Completing the square for Li₂H⁶⁺ as a piece of the square lattice

Nuclei 1–3, of charges 3, 1, 3, are fixed in the xy plane at (0,0), (0,1) and (1,1), in units of 0.8. An electron in ℝ³, at distances r₁, r₂, r₃ from them, has H = −½Δ − 3/r₁ − 1/r₂ − 3/r₃ in atomic units. We bound its ground energy E from below by an inequality that holds point by point.

Bounds are rounded outwards (lower ones down, upper ones up), and the proved floor on W also leaves a small margin. Gaps, and the percentages of them closed, come from the printed numbers.

For any real vector field F, ‖∇ψ + Fψ‖² ≥ 0 shows that E is at least the infimum of W = V + ½div F − ½|F|², V being H's potential. With unit vectors uᵢ pointing away from the nuclei, div uᵢ = 2/rᵢ. So F = 3u₁ + u₂ + 3u₃ cancels V exactly, but reaches |F| = 7 far away and proves only E ≥ −24.5.

The point group C₂v makes the sites within {1,3} equivalent. The distances are
site | to 1 | to 2 | to 3
1 | 0 | 0.8 | 1.13
2 | 0.8 | 0 | 0.8

Keep those cusps but let F = Σ fᵢuᵢ weaken with tᵢ = rᵢ/(rᵢ + 0.8). Then V + ½div F = Σ [(fᵢ − Zᵢ)/rᵢ + ½uᵢ·∇fᵢ], Zᵢ being the charges. Tuning the coefficients, and then searching among round ones nearby, gives
f₁ = 3 − 4t₁ − 5t₁² + 3.5t₁t₂ + 5t₁t₃,
f₂ = 1 − t₂ − 2t₂² + 0.5t₂(t₁+t₃),
and the others by symmetry. Far away every t is 1, so Σ fᵢ = 2×2.5 + (−1) = 4 and W = −8. At some nearer points, in floating point, with W from the two rounded columns before it:
point | all tᵢ | all fᵢ | V + ½div F | ½F² | W
centroid | 0.43 0.32 0.43 | 1.77 0.61 1.77 | −8.742 | 0.129 | −8.871
midway 1–2 | 0.33 0.33 0.53 | 2.38 0.59 0.99 | −7.795 | 1.302 | −9.097
midway 1–3 | 0.41 0.41 0.41 | 1.94 0.41 1.94 | −8.122 | 0.086 | −8.208
0.8 beyond 1, seen from the centroid | 0.50 0.66 0.70 | 2.67 −0.14 1.09 | −2.174 | 6.532 | −8.706
0.8 beyond 2, seen from the centroid | 0.65 0.50 0.65 | 1.54 0.32 1.54 | −2.989 | 5.025 | −8.014
At a nucleus W stays finite, but can depend on the direction of approach: −8.03 ± 1.74 at 1 and −9.47 ± 0.13 at 2. The lowest value that a search finds is −9.787, at the distances 0.021, 0.79, 1.1 from the nuclei. Points prove nothing between them, so interval arithmetic covers space, up to symmetry, with about 30000 boxes, and proves W ≥ −9.8 in all of them and beyond. Hence E ≥ −9.8.

W is concave in the coefficients, so tuning them is a convex problem. The proved floors below come from unrounded coefficients, tuned with a penalty on their size and a margin far away to spare boxes; the last column is the optimum without those, on sample points and uncertified. If ten million boxes give no proof, the penalty is raised, and the table counts only the last try. Gaps are measured from the top of −9.158 ≤ E ≤ −9.145, which 17 Sturmian shells give in 3.7 s.
terms in fᵢ | coefficients | E ≥ | gap/(−E) | boxes | time | optimum
tᵢ | 2 | −17.6 | 92% | 2000 | 1.1 s | −17.3
up to tᵢ² | 4 | −13.5 | 48% | 4000 | 0.4 s | −13.2
up to tᵢ⁴ | 8 | −10.8 | 18% | 30000 | 0.6 s | −10.7
up to tᵢ², tᵢtⱼ | 7 | −9.74 | 6.5% | 30000 | 1.2 s | −9.70
up to tᵢ³, tᵢtⱼ | 9 | −9.69 | 6.0% | 50000 | 0.8 s | −9.66
up to tᵢ⁴, tᵢtⱼ, tᵢ²tⱼ, tᵢtⱼ² | 17 | −9.33 | 2.0% | 400000 | 3.2 s | −9.32

From the optimum −13.2, two more powers of tᵢ close 62% of the gap, and the products tᵢtⱼ instead close 86%. Leaving out one product and its symmetric partners lowers the optimum −9.70 to −10.61 for t₁t₂ (0.8 apart) and −10.29 for t₁t₃ (1.13 apart).